Three qubits on a triangle with XY exchange, and one mode with transverse coupling

With Pauli matrices X, Y, Z and an untruncated oscillator a, in units of a's quantum,
H = X₁X₂ + Y₁Y₂ + X₁X₃ + Y₁Y₃ + X₂X₃ + Y₂Y₃ + a†a + (0.3(X₁ + X₃) − 0.6X₂)(a + a†).
Bound the ground energy E from below, by sums of squares and by constraints on the ground state's moments.

Bounds are rounded outwards (lower ones down, upper ones up). Gaps and percentages come from the printed numbers, unless stated otherwise.

H is real and commutes with X₁X₂X₃, Y₁Y₂Y₃(−1)^(a†a) and the relabelling (3 → 1, 1 → 3). A Ritz state with up to 12 quanta gives E ≤ −2.8924968, which is S ≈ 0.892 below the uncoupled level at −2.000. Dropping the square A†A with A = 0.3(X₁ + X₃) − 0.6X₂ + a leaves −0.54 + 1.36(X₁X₂ + X₂X₃) + Y₁Y₂ + Y₁Y₃ + Y₂Y₃ + 0.82X₁X₃, so E ≥ −3.1676, a gap of 0.31 S.

Any other squares A†A may be dropped too, if what remains acts on the qubits alone. Letting A combine a, a† and qubit operators of the same symmetry gives −2.9087, closing 94% of that gap. Further terms in A, the best pair first, with the runners-up in brackets:
X₁X₃a and X₁X₃a†: −2.89309, 99.8% closed (in their place, the pair with Y₁Y₃a would reach about −2.90451 and that with Z₁Z₃a −2.90854).

Pruned and rounded, such a certificate is H = R + Σ Qᵢⱼvᵢ†vⱼ, with Q positive semidefinite and given by its lower triangle:
v = (X₁ + X₃, X₂, i(Y₁Z₂ + Z₂Y₃), i(Y₁Z₃ + Z₁Y₃), Y₁X₂Y₃, Z₁X₂Z₃, a, a†, X₁X₃a, X₁X₃a†),
Q = [0.191; 0.045, 0.887; −0.002, 0.391, 0.177; 0.029, 0.079, 0.032, 0.013; 0.073, 0.169, 0.067, 0.023, 0.057; 0.065, 0.151, 0.06, 0.022, 0.048, 0.046; 0.312, −0.257, −0.152, 0.02, 0.064, 0.057, 0.643; −0.012, −0.343, −0.152, −0.03, −0.064, −0.057, 0.109, 0.135; 0.002, −0.309, −0.138, −0.025, −0.053, −0.047, 0.12, 0.12, 0.111; −0.002, 0.309, 0.138, 0.025, 0.053, 0.047, −0.12, −0.12, −0.109, 0.111].
Expanding reproduces H's terms with oscillators, for example:
X₁a: 0.312 − 0.012 + 0.002 − 0.002 = 0.3
X₂a: −0.257 − 0.343 = −0.6
a†a: 0.643 + 0.135 + 0.111 + 0.111 = 1
iY₁Z₂a: 0.152 − 0.152 = 0
iY₁Z₃a: −0.02 − 0.03 + 0.025 + 0.025 = 0
X₁X₂X₃a: −0.309 + 0.309 = 0
X₁Z₂Z₃a: 0.138 − 0.138 = 0
Y₁X₂Y₃a: 0.064 − 0.064 + 0.047 − 0.047 = 0
Z₁X₂Z₃a: 0.053 − 0.053 + 0.057 − 0.057 = 0
a²: 0.109 − 0.109 = 0
What remains is R = −1.998 + 0.912(X₁X₂ + X₂X₃) + 0.084(Y₁Y₂ + Y₂Y₃) − 0.068(Z₁Z₂ + Z₂Z₃) + 0.928X₁X₃ + 0.192Y₁Y₃ − 0.186Z₁Z₃, whose lowest eigenvalue gives E ≥ −2.934. This short version closes 85% of the first gap.

Allowing every A that is linear in the oscillator is the same as minimizing ⟨H⟩ over moments of degree 2 with all ⟨A†A⟩ ≥ 0, and gives −2.892513. An eigenstate also has ⟨[H, O]⟩ = 0, which that optimum violates. Of the most violated cases, these four gain most, with shares from unrounded bounds:
[H, X₁X₂a²] = 1.2X₁a − 0.6X₂a − 0.6X₁X₂X₃a − 2X₁X₂a² − 2i(X₁Z₂Y₃a² + Z₁X₂Y₃a²) has the mean 5.1e-4. Imposed alone, it closes under 1% of what is left.
[H, X₁X₃a²] = −0.6(X₁a + X₃a) + 1.2X₁X₂X₃a − 2X₁X₃a² − 2i(X₁Y₂Z₃a² + Z₁Y₂X₃a²) has the mean 4.6e-4. Imposed alone, it closes under 1% of what is left.
[H, Z₁X₂Z₃a] = 0.6Z₁Z₃ − 0.3i(Y₁X₂Z₃ + Z₁X₂Y₃) − 2i(Y₁Z₃a + Z₁Y₃a) − Z₁X₂Z₃a − 0.6i(Y₁X₂Z₃a² + Y₁X₂Z₃a†a + Z₁X₂Y₃a² + Z₁X₂Y₃a†a) has the mean −2.2e-4. Imposed alone, it closes under 1% of what is left.
[H, iZ₁Y₂a] = 0.3Y₁Y₂ + 0.6Z₁Z₂ − 0.3iZ₁Y₂X₃ − 2X₁a − iZ₁Y₂a − 2(X₁Y₂Y₃a − Y₁Y₂X₃a + Z₁Z₂X₃a) + 0.6(Y₁Y₂a² + Y₁Y₂a†a) + 1.2(Z₁Z₂a² + Z₁Z₂a†a) has the mean −2.3e-4. Imposed alone, it closes under 1% of what is left.
A ground state has ⟨O†[H, O]⟩ ≥ 0 as well, since O cannot lower its energy. One case limits the fourth moment:
O = a²: ⟨0.6(X₁a†²a + X₃a†²a) − 1.2X₂a†²a + 2a†²a²⟩ ≤ 0.

In the table O runs over the products whose commutator fits the degree, and ⟨Oᵢ†[H, Oⱼ]⟩ is a positive matrix. A row keeps the bound from a subset of its constraints if that came out higher.
constraints | moments | lower bound | gap/S | time
degree 2: squares | 33 | −2.892513 | 1.8e-5 | 10 ms
and [H, O] | 33 | −2.8925002 | 3.8e-6 | 10 ms
and O†[H, O] | 33 | −2.8925002* | 3.8e-6 | 50 ms
degree 4: squares alone | 80 | −2.892513 | 1.8e-5 | 30 ms
and O†[H, O] for O = a² | 80 | −2.892512 | 1.7e-5 | 30 ms
and [H, O] | 80 | −2.8924995 | 3.0e-6 | 30 ms
and O†[H, O] | 80 | −2.8924989* | 2.4e-6 | 0.3 s
*Proved, but the solver was too inaccurate to tell whether these constraints give more.
Squares of degree 4 alone gain nothing, as their quartic terms cannot cancel. The solver's residuals are bounded with the ground state's ‖aᵏψ‖ ≤ 1.2ᵏ, which follows from taking those powers for O. Maximizing ⟨H⟩ under the last row's constraints gives E ≤ −2.8924949 with no trial state.

With ⟨H⟩ held below the Ritz bound, the sixth row encloses these moments of the equal mixture of ground states:
moment | first row's optimum (uncertified) | proved
⟨X₁X₂⟩ | −0.911 | [−0.9112, −0.9111]
⟨Y₁Y₂⟩ | −0.319 | [−0.3195, −0.3193]
⟨X₁X₃⟩ | 0.850 | [0.8504, 0.8505]
⟨Y₁Y₃⟩ | −0.085 | [−0.0851, −0.0850]
⟨X₁a⟩ | −0.988 | [−0.9879, −0.9878]
⟨X₂a⟩ | 0.950 | [0.9504, 0.9505]
⟨a²⟩ | 1.163 | [1.1629, 1.1630]
⟨a†a⟩ | 1.129 | [1.1290, 1.1292]